Foreseeing from small pieces where a 2-RDM bound needs help: 6 electrons in 6 orbitals of the molecule C=CCOC with the three bonds at C2 each 24° out of plane

The molecule C₄H₈O (SMILES C=CCOC, with its heavy atoms numbered from the left), with the three bonds at C2 each 24° out of plane. Bond lengths in Å: C1–C2 1.32; C2–C3 1.50; C2–H8 1.08. We keep 6 electrons in 6 localized RHF/6-31G* orbitals, and freeze the other 34. Filled in the mean field: 1 = σ(C2–C3), 2 = σ(C2–H8), 3 = π(C1–C2). Empty: 4 = π*(C1–C2), 5 = σ*(C2–H8), 6 = σ*(C2–C3).

H = Σ h_pq E_pq + ½ Σ (pq|rs)(E_pq E_rs − δ_qr E_ps), where E_pq = a_p†a_q + b_p†b_q, and a and b annihilate up and down electrons. Our bounds are for this finite model, defined by these rounded integrals, with h_pq = h_qp, (pq|rs) = (qp|rs) = (rs|pq) and all others zero. Repulsion integrals under 15 were replaced by their mean field. All energies are in millihartree.
h11 = −3003, h22 = −2897, h33 = −2354, h44 = −2052, h55 = −2033, h66 = −2030, h12 = −164, h13 = −11, h14 = 89, h15 = −56, h16 = −319, h23 = −14, h24 = 83, h25 = −322, h26 = −63, h34 = 366, h35 = 1, h36 = −2, h45 = −33, h46 = −28, h56 = 44
(11|11) = 712, (11|22) = 413, (11|33) = 386, (11|44) = 384, (11|55) = 419, (11|66) = 641, (22|22) = 686, (22|33) = 386, (22|44) = 383, (22|55) = 636, (22|66) = 418, (33|33) = 456, (33|44) = 465, (33|55) = 388, (33|66) = 386, (44|44) = 504, (44|55) = 386, (44|66) = 385, (55|55) = 640, (55|66) = 426, (66|66) = 630
(12|12) = 16, (13|13) = 21, (14|14) = 19, (15|15) = 18, (16|16) = 151, (23|23) = 21, (24|24) = 21, (25|25) = 155, (26|26) = 19, (34|34) = 142, (35|35) = 19, (36|36) = 17, (45|45) = 17, (46|46) = 17, (56|56) = 21
(11|12) = 16, (11|14) = −33, (11|24) = −17, (11|25) = 88, (11|26) = 32, (11|34) = −94, (11|35) = 16, (11|36) = −22, (11|45) = −29, (22|12) = 22, (22|14) = −17, (22|15) = 28, (22|16) = 87, (22|24) = −30, (22|34) = −94, (22|35) = −28, (22|36) = 15, (22|46) = −28, (33|16) = 73, (33|25) = 73, (33|34) = −23, (33|56) = −15, (44|16) = 77, (44|25) = 78, (55|12) = 15, (55|15) = 21, (55|16) = 95, (55|24) = −27, (55|34) = −97, (55|35) = −21, (55|46) = −24, (66|14) = −27, (66|25) = 95, (66|26) = 24, (66|34) = −96, (66|36) = −15, (66|45) = −26
(13|14) = −16, (13|16) = −16, (13|34) = 22, (15|56) = 17, (16|25) = 42, (16|34) = −40, (23|24) = −18, (23|25) = −22, (23|34) = 19, (25|34) = −41, (26|56) = 17, (35|45) = −15, (36|46) = −15

We want to raise a lower bound on the energy E of the lowest singlet. In a large molecule, trying every condition would be too slow. Can small pieces of it, as in the method of increments, tell us which to add? The variational 2-RDM (two-electron reduced density matrix) lower bound, or bootstrap, is a semidefinite program. Its unknowns are the one- and two-body moments (expectation values), and it minimizes ⟨H⟩ under conditions that the true state meets. The moments that it finds, the minimizer, need not be those of any state. They can be taken real, and averaged over spin rotations. We start with the sum rules ⟨N⟩ = 6, ⟨E_pq N⟩ = 6⟨E_pq⟩ and ⟨S²⟩ = 0, and with ⟨O†O⟩ ≥ 0 for every O that removes two electrons (the P condition), adds two (Q) or moves one (G). At each step we try several further conditions, and keep the cheapest that gains at least three quarters as much as the best.

For orbital 1, say, α1 = a1†a1, β1 = b1†b1, α1′ = 1 − α1, n1 = E11, and m1 = 2 − n1. A configuration lists the number of electrons in each orbital. The upper bound comes from a trial state, here the lowest singlet eigenvector, at −10095.241. Its main configurations, with their weights rounded down, are 222000 93.7%, 220200 4.2%, 202020 0.72%, 022002 0.56%, 211110 0.13%, 121101 0.11%. Numbers are computed in floating point unless they are called proved. Proved bounds are rounded outwards. Unproved energies and gains can be off by 1 in their last digit, as we round them so that they add up. Working uses the printed numbers, an expectation value given without working uses the unrounded moments, and a 0 may be a small number rounded.

We group each empty orbital with the filled one with which it has the largest exchange integral (pq|pq), which gives {1,6}, {2,5} and {3,4}. A piece is a few of these groups, with the other orbitals frozen at their mean-field occupations. P, Q and G are exact for two electrons or two holes, so the error starts with pairs of groups. We compare them with the lowest singlet of each such piece that has two to four empty orbitals.
piece | filled orbitals | largest integral that excites both | gap
{1,2,5,6} | σ(C2–C3) and σ(C2–H8) | (16|25) = 42 | 0.563
{1,3,4,6} | σ(C2–C3) and π(C1–C2) | (16|34) = −40 | 0.645
{2,3,4,5} | σ(C2–H8) and π(C1–C2) | (25|34) = −41 | 0.872
If these errors simply added, the whole bound's would be 2.080.

Step 1. P, Q and G give −10098.464, which leaves a gap of 3.223. We show a few of the moments, rounded, in units of 10⁻⁴. We mostly pick ones that differ a lot from the trial state's, or that a test below depends on.
moment | meaning | trial state | minimizer
m1m3 | holes in σ(C2–C3) times holes in π(C1–C2) | 27 | 142
m2m3 | holes in σ(C2–H8) times holes in π(C1–C2) | 33 | 157
m3n5 | holes in π(C1–C2) times electrons in σ*(C2–H8) | 49 | 170
n5n6 | electrons in σ*(C2–H8) times electrons in σ*(C2–C3) | 14 | 107
E52² | a pair from σ(C2–H8) to σ*(C2–H8) | −1742 | −1837
E61² | a pair from σ(C2–C3) to σ*(C2–C3) | −1551 | −1644
E41n5 | an electron from σ(C2–C3) to π*(C1–C2), times electrons in σ*(C2–H8) | −7 | −89
Against the trial state, the minimizer changes the terms of H that move no electrons by +4.85. Among the others, it saves most on moving a pair from σ(C2–H8) to σ*(C2–H8) (−1.47), then a pair from σ(C2–C3) to σ*(C2–C3) (−1.40), then two electrons from σ(C2–H8) and π(C1–C2) to π*(C1–C2) and σ*(C2–H8) (−0.63).
With K = n4 + n5 + n6 electrons excited, ⟨K(K − 1)⟩/⟨K⟩ would be 1 for double excitations alone. It is 1.06 in the trial state and 1.54 in the minimizer, whose excitations come in larger bunches.

To find the numbered tests, we scan thousands of simple inequalities at the minimizer, and pick a few that it breaks, favouring short ones with a large estimated gain.

Erdahl's T2 condition is ⟨O†O + OO†⟩ ≥ 0 for any sum O of products of a creator followed by two annihilators. The three-body terms cancel.
(1) This tests the amplitude for moving a pair from σ*(C2–H8) to σ*(C2–C3) with the T2 operators u = b5†a1a6, v = b5†a4a6 and w = b6†a1a5, writing (u,v) for ⟨u†v + vu†⟩.
(u,u) = ⟨α1β5′α6 + α1′β5α6′⟩ = ⟨α6 + α1′β5 − α1′α6 − β5α6⟩ = 89 + 26 − 85 − 28 = 2
(v,v) = ⟨α4β5′α6 + α4′β5α6′⟩ = ⟨β5 − α4β5 + α4α6 − β5α6⟩ = 109 − 41 + 34 − 28 = 74
(w,w) = ⟨α1α5β6′ + α1′α5′β6⟩ = ⟨α5 − α1′α5 + α1′β6 − α5β6⟩ = 109 − 25 + 75 − 28 = 131
(u,v) = ⟨−a4†a1β5 + a4†a1α6⟩ = −(−23) + 0 = 23
(u,w) = ⟨−a6†b6†b5a5⟩ = −33
(v,w) = 0
For O = 4u − v + w, (O,O) = 16(2) + 74 + 131 − 8(23) + 8(−33) − 2(0) = −211, which is impossible. The trial state gives 202.

T1 is like T2, but for products of three annihilators. Braces limit O to some orbitals. Doublet or quartet limits O to that spin. We can ask that a few orbitals have a positive reduced density matrix, with only the electron numbers and spins that the other orbitals can complete. Its higher moments are new unknowns, shared with any other condition on those orbitals.
A condition's cost is its number of Lagrange multipliers: one for an equation or inequality, and r(r + 1)/2 for each spin block with r rows, which makes 2034 for P, Q and G. Its gain is the rise in the bound when we add it and solve again. Its gain in its piece is defined in the same way, for the piece made of its own orbitals, with the conditions kept so far that lie there.
condition | cost | gain in its piece | gain
T1 on {1,2,5,6} | 220 | 0.537 | 0.410
T1 on {1,3,4,6} | 220 | 0.603 | 0.435
T1 on {2,3,4,5} | 220 | 0.821 | 0.593
quartet T2 on {1,3,4,6} | 300 | 0.603 | 0.446
quartet T2 on {2,3,4,5} | 300 | 0.821 | 0.603
density matrix of {1,2,5,6} | 860 | 0.563 | 1.025
We keep the density matrix of {1,2,5,6}, and the gap falls to 2.198.

Step 2.
moment | meaning | trial state | minimizer
m1m3 | holes in σ(C2–C3) times holes in π(C1–C2) | 27 | 138
m2m3 | holes in σ(C2–H8) times holes in π(C1–C2) | 33 | 150
n4n5 | electrons in π*(C1–C2) times electrons in σ*(C2–H8) | 40 | 154
E52² | a pair from σ(C2–H8) to σ*(C2–H8) | −1742 | −1800
E54² | a pair from π*(C1–C2) to σ*(C2–H8) | 58 | 140
⟨K(K − 1)⟩/⟨K⟩ is 1.42, against 1.06 in the trial state.

The negative eigenvalues of the whole T1 matrix, over spin orbitals, add up to −809 in those units, with most weight on products of the orbitals 235 (9%), 245 (8%), 146 (8%) and 136 (7%). Those of T2 add up to −3684, led by 4†25 (4%), 4†34 (4%), 3†25 (4%) and 3†34 (3%).

(2) This tests the amplitude for moving a pair from π*(C1–C2) to σ*(C2–H8) with the T2 operators u = b5†a3a4, v = b2†a2a4 and w = b4†a3a5.
(u,u) = ⟨α3α4β5′ + α3′α4′β5⟩ = ⟨α4 − α3′α4 + α3′β5 − α4β5⟩ = 468 − 464 + 42 − 41 = 5
(v,v) = ⟨α2β2′α4 + α2′β2α4′⟩ = ⟨α2′ − α2′β2′ − α2′α4 + β2′α4⟩ = 104 − 90 − 38 + 40 = 16
(w,w) = ⟨α3β4′α5 + α3′β4α5′⟩ = ⟨α5 + α3′β4 − α3′α5 − β4α5⟩ = 105 + 453 − 40 − 41 = 477
(u,v) = ⟨−a2†b5†b2a3⟩ = −8
(u,w) = ⟨−a5†b5†b4a4⟩ = −70
(v,w) = 0
For O = 7u + 2v + w, (O,O) = 49(5) + 4(16) + 477 + 28(−8) + 14(−70) + 4(0) = −418, which is impossible. The trial state gives 331.

T2′ extends T2 by letting each of its two squares add its own single annihilators, on any of the same orbitals, to O.
condition | cost | gain in its piece | gain
T1 on {1,3,4,6} | 220 | 0.603 | 0.263
quartet T2 on {2,3,4,5} | 300 | 0.821 | 0.476
T2′ on {1,2,5,6} | 2928 | 0.000 | 0.000
T2′ on {1,3,4,6} | 2928 | 0.645 | 0.347
T2′ on {2,3,4,5} | 2928 | 0.872 | 0.536
We keep quartet T2 on {2,3,4,5}, and the gap falls to 1.722.

Step 3.
moment | meaning | trial state | minimizer
m1m3 | holes in σ(C2–C3) times holes in π(C1–C2) | 27 | 149
m1n6 | holes in σ(C2–C3) times electrons in σ*(C2–C3) | 268 | 300
n4n6 | electrons in π*(C1–C2) times electrons in σ*(C2–C3) | 33 | 153
E52² | a pair from σ(C2–H8) to σ*(C2–H8) | −1742 | −1793
E61E43 | electrons from σ(C2–C3) to σ*(C2–C3) and from π(C1–C2) to π*(C1–C2) | 690 | 780
⟨K(K − 1)⟩/⟨K⟩ is 1.32, against 1.06 in the trial state.

(3) This tests the amplitude for moving an electron from σ(C2–C3) to π*(C1–C2) with the T2 operators u = b4†a1a6, v = b3†a3a6 and w = b6†a1a4.
(u,u) = ⟨α1β4′α6 + α1′β4α6′⟩ = ⟨α6 + α1′β4 − α1′α6 − β4α6⟩ = 86 + 40 − 80 − 42 = 4
(v,v) = ⟨α3β3′α6 + α3′β3α6′⟩ = ⟨α3′ − α3′β3′ − α3′α6 + β3′α6⟩ = 473 − 458 − 38 + 43 = 20
(w,w) = ⟨α1α4β6′ + α1′α4′β6⟩ = ⟨α4 − α1′α4 + α1′β6 − α4β6⟩ = 469 − 36 + 69 − 42 = 460
(u,v) = ⟨−a3†b4†b3a1⟩ = 12
(u,w) = ⟨−a6†b6†b4a4⟩ = −59
(v,w) = 0
For O = 11u − 5v + w, (O,O) = 121(4) + 25(20) + 460 − 110(12) + 22(−59) − 10(0) = −1174, which is impossible. The trial state gives 591.

condition | cost | gain in its piece | gain
T1 on {1,3,4,6} | 220 | 0.603 | 0.339
T1 on {2,3,4,5} | 220 | 0.000 | 0.015
quartet T2 on {1,2,5,6} | 300 | 0.000 | 0.000
density matrix of {1,3,4,6} | 860 | 0.645 | 0.563
density matrix of {2,3,4,5} | 860 | 0.052 | 0.207
T2′ on {2,3,4,5} | 2928 | 0.052 | 0.060
The last addition has raised the gain of T1 on {1,3,4,6} from 0.263 to 0.339. We keep the density matrix of {1,3,4,6}, and the gap falls to 1.159.

In one more step we solve with 4 conditions, but the one that we would keep narrows the gap by only 2%. We stop without it.

At two of the three steps, a condition with the largest gain in its piece also gained most in the whole. These three additions cost 2020. Leaving out each addition in turn would lose 0.677, 0.547 and 0.563. For comparison, P, Q and G would leave 0.705 with all of T1 at a cost of 2695, or 0.064 with all of T2′ at a cost of 30201.

For the conditions that we kept, the Lagrange multipliers write H as a constant plus terms with nonnegative expectation values (a sum-of-squares certificate, too long to print). Rounding them and the trial state, checking in exact arithmetic and rounding the result outwards proves −10096.401 ≤ E ≤ −10095.241.
Evaluating the certificate in the trial state shows where the remaining gap is, rounded so as to add up: 0.086 in P, 0.088 in Q, 0.598 in G, 0.132 in the density matrix of {1,2,5,6}, 0.158 in quartet T2 on {2,3,4,5} and 0.097 in the density matrix of {1,3,4,6}.